Handy–Bessis bounds for the potential −1/r + 6r³ − r⁴ + r⁶ (three dimensions, ℓ = 0)

A particle in three dimensions has H = p² + V(r), with V = −1/r + 6r³ − r⁴ + r⁶ and ħ = 2m = 1. Its angular momentum is ℓ = 0. Bound the lowest level of this sector, E₀.

Bounds, including derived ones, are rounded outwards (lower ones down, upper ones up). Widths come from the printed numbers.

The reduced radial function u obeys −u″ + Uu = Eu, with U = V, and vanishes at the origin like r. The lowest state has no node, so μₜ = ∫rᵗ Gu dr, with G = r, are the moments of a positive measure. For a test function Gh, (H − E)Gh = GR with
  R = −h″ − 2r⁻¹h′ + (r⁶ − r⁴ + 6r³ − r⁻¹ − E)h.
At E = E₀, ∫GRu dr = 0. Taking h = rᵗ gives
  μₜ₊₆ − μₜ₊₄ + 6μₜ₊₃ − Eμₜ − μₜ₋₁ − t(t + 1)μₜ₋₂ = 0
With μ₀ = 1, in terms of E, μ₁, μ₋₁, μ₂, μ₃, μ₄ and μ₅,
  μ₆ = E + μ₋₁ − 6μ₃ + μ₄
  μ₇ = 1 + Eμ₁ + 2μ₋₁ − 6μ₄ + μ₅
  μ₈ = 6 + E + μ₁ + μ₋₁ + Eμ₂ − 6μ₃ + μ₄ − 6μ₅
  μ₉ = 1 − 6E + 12μ₁ + Eμ₁ − 4μ₋₁ + μ₂ + 36μ₃ + Eμ₃ − 12μ₄ + μ₅

Their Hankel matrix must be positive, also when weighted by r⁻¹. For instance,
  μ₄μ₆ − μ₅² = Eμ₄ − 6μ₃μ₄ + μ₄² + μ₄μ₋₁ − μ₅² ≥ 0
  μ₅μ₇ − μ₆² = −E² + 12Eμ₃ − 2Eμ₄ + μ₅ − 2Eμ₋₁ + Eμ₁μ₅ − 36μ₃² + 12μ₃μ₄ + 12μ₃μ₋₁ − μ₄² − 6μ₄μ₅ − 2μ₄μ₋₁ + μ₅² + 2μ₅μ₋₁ − μ₋₁² ≥ 0
Where that fails, some h has R > 0, which the integral above forbids at E₀. At E = 3.4,
  h = r² − 3r + 2.4
  h′ = 2r − 3
  h″ = 2
  R = r⁸ − 3r⁷ + 1.4r⁶ + 9r⁵ − 20.4r⁴ + 14.4r³ − 3.4r² + 9.2r − 11.16 + 3.6r⁻¹
R is positive for r > 0, with minimum 0.27 at r ≈ 0.654. As h > 0 too, the local energy E + R/h exceeds E, and E₀ > 3.4 (Barta).
At E = 5.5,
  h = r⁴ − 4.3r³ + 5.2r² + 0.3r − 2.71
  h′ = 4r³ − 12.9r² + 10.4r + 0.3
  h″ = 12r² − 25.8r + 10.4
  R = r¹⁰ − 4.3r⁹ + 4.2r⁸ + 10.6r⁷ − 33.71r⁶ + 30.9r⁵ − 0.99r⁴ + 6.39r³ − 44.3r² + 44.75r − 16.595 + 2.11r⁻¹
R is positive for r > 0, with minimum 0.036 at r ≈ 0.347. Here h changes sign at r ≈ 1.53. Kept only where h < 0, so that hR < 0, the test function is a trial state of energy below E, so E₀ < 5.5.
The table has the best bounds found as more moments are used, each with an exactly checked h. Diagonalization guides the search for E. The interval's width is relative to the first excitation energy in this sector, E₁ − E₀ ≈ 13.6.

moments up to | matrix size | E₀ | width | seconds
r⁶ | 4 | none | — | 0.02
r⁸ | 5 | ≥ 3.9 | — | 0.03
r¹⁰ | 6 | [4.0, 5.43] | 0.11 | 0.04
r¹² | 7 | [5.120, 5.43] | 0.023 | 0.06
r¹⁴ | 8 | [5.121, 5.1579] | 0.0027 | 0.08
r¹⁶ | 9 | [5.15411, 5.1576] | 2.6×10⁻⁴ | 0.1
r²⁰ | 11 | [5.15434, 5.154444] | 7.6×10⁻⁶ | 0.2
r²⁴ | 13 | [5.1544003, 5.1544039] | 2.6×10⁻⁷ | 0.2

With moments up to r¹⁰: without the matrix weighted by r⁻¹, only E₀ ≥ −11.0 is found. Any positive factor may multiply both the measure and the test function, which changes the recursion. With moments up to r¹⁰, and factors scaled to the diagonalized state's size:

factor | E₀ | width
exp(−r) | [4.6, 6.3] | 0.13
exp(−2r) | [4.90, 6.9] | 0.15
exp(−6r) | [4.70, 8.2] | 0.26
exp(−0.7r²) | [5.09, 5.48] | 0.029
exp(−2r²) | [5.03, 5.35] | 0.024
exp(−4r²) | [−39.4, 8.0] | 3.5

With the factor exp(−2r²),
  R = −h″ + (8r − 2r⁻¹)h′ + (r⁶ − r⁴ + 6r³ − 16r² + 12 − r⁻¹ − E)h
  μₜ₊₆ − μₜ₊₄ + 6μₜ₊₃ − 16μₜ₊₂ + [4(2t + 3) − E]μₜ − μₜ₋₁ − t(t + 1)μₜ₋₂ = 0
At E = 4.7,
  h = r² − 0.6r + 1.1
  h′ = 2r − 0.6
  h″ = 2
  R = r⁸ − 0.6r⁷ + 0.1r⁶ + 6.6r⁵ − 20.7r⁴ + 16.2r³ + 5.7r² − 10.18r + 2.63 + 0.1r⁻¹
R is positive for r > 0, with minimum 0.070 at r ≈ 0.570. Also h > 0, so E₀ > 4.7.
At E = 5.4,
  h = r⁴ − 2r³ + 0.1r² − 1.86
  h′ = 4r³ − 6r² + 0.2r
  h″ = 12r² − 12r + 0.2
  R = r¹⁰ − 2r⁹ − 0.9r⁸ + 8r⁷ − 29.96r⁶ + 32.6r⁵ + 38.86r⁴ − 73.36r³ + 14.02r² + 23.9r − 12.876 + 1.86r⁻¹
R is positive for r > 0, with minimum 0.048 at r ≈ 0.735. Here h changes sign at r ≈ 2.14, so E₀ < 5.4.

moments up to | E₀ with this factor | width | seconds
r⁶ | none | — | 0.02
r⁸ | [4.85, 7.7] | 0.21 | 0.04
r¹⁰ | [5.03, 5.35] | 0.024 | 0.05
r¹² | [5.121, 5.1585] | 0.0028 | 0.06
r¹⁴ | [5.1526, 5.1585] | 4.3×10⁻⁴ | 0.07
r¹⁶ | [5.15420, 5.1551] | 6.6×10⁻⁵ | 0.1
r²⁰ | [5.154395, 5.154414] | 1.4×10⁻⁶ | 0.2
r²⁴ | [5.1544024, 5.1544029] | 3.7×10⁻⁸ | 0.3

E₀ is concave in the coefficient of r⁻¹ in V, with slope ⟨r⁻¹⟩. The same method gives E₀ ≥ 4.536246 at −1.3 and E₀ ≥ 5.757679 at −0.7. The chords to E₀ ≤ 5.1544029 at −1 put ⟨r⁻¹⟩ in [2.010, 2.061], and diagonalization gives 2.035.

Let E* be the lowest level for ℓ = 1. With test functions r² exp(−2r²) h,
  R = −h″ + (8r − 4r⁻¹)h′ + (r⁶ − r⁴ + 6r³ − 16r² + 20 − r⁻¹ − E)h
  μₜ₊₆ − μₜ₊₄ + 6μₜ₊₃ − 16μₜ₊₂ + [4(2t + 5) − E]μₜ − μₜ₋₁ − t(t + 3)μₜ₋₂ = 0
  μ₆ = −20 + E + μ₋₁ + 16μ₂ − 6μ₃ + μ₄
  μ₇ = 1 − 28μ₁ + Eμ₁ + 4μ₋₁ + 16μ₃ − 6μ₄ + μ₅
  μ₈ = −10 + E + μ₁ + μ₋₁ − 20μ₂ + Eμ₂ − 6μ₃ + 17μ₄ − 6μ₅
At E = 11.2,
  h = r² − 0.4r + 1.3
  h′ = 2r − 0.4
  h″ = 2
  R = r⁸ − 0.4r⁷ + 0.3r⁶ + 6.4r⁵ − 19.7r⁴ + 14.2r³ + 4r² − 7.72r + 1.84 + 0.3r⁻¹
R is positive for r > 0, with minimum 0.055 at r ≈ 0.841. Also h > 0, so E* > 11.2.
At E = 11.75,
  h = r⁴ − 2.4r³ + 1.3r² − 0.7r − 1.2
  h′ = 4r³ − 7.2r² + 2.6r − 0.7
  h″ = 12r² − 14.4r + 2.6
  R = r¹⁰ − 2.4r⁹ + 0.3r⁸ + 7.7r⁷ − 32.9r⁶ + 46.9r⁵ + 16.45r⁴ − 74.4r³ + 25.125r² + 30.525r − 22.2 + 4r⁻¹
R is positive for r > 0, with minimum 0.022 at r ≈ 0.432. Here h changes sign at r ≈ 2.07, so E* < 11.75.
Moments up to r²⁴ put E* in [11.6096585, 11.6096593], and E* − E₀ in [6.4552556, 6.4552569].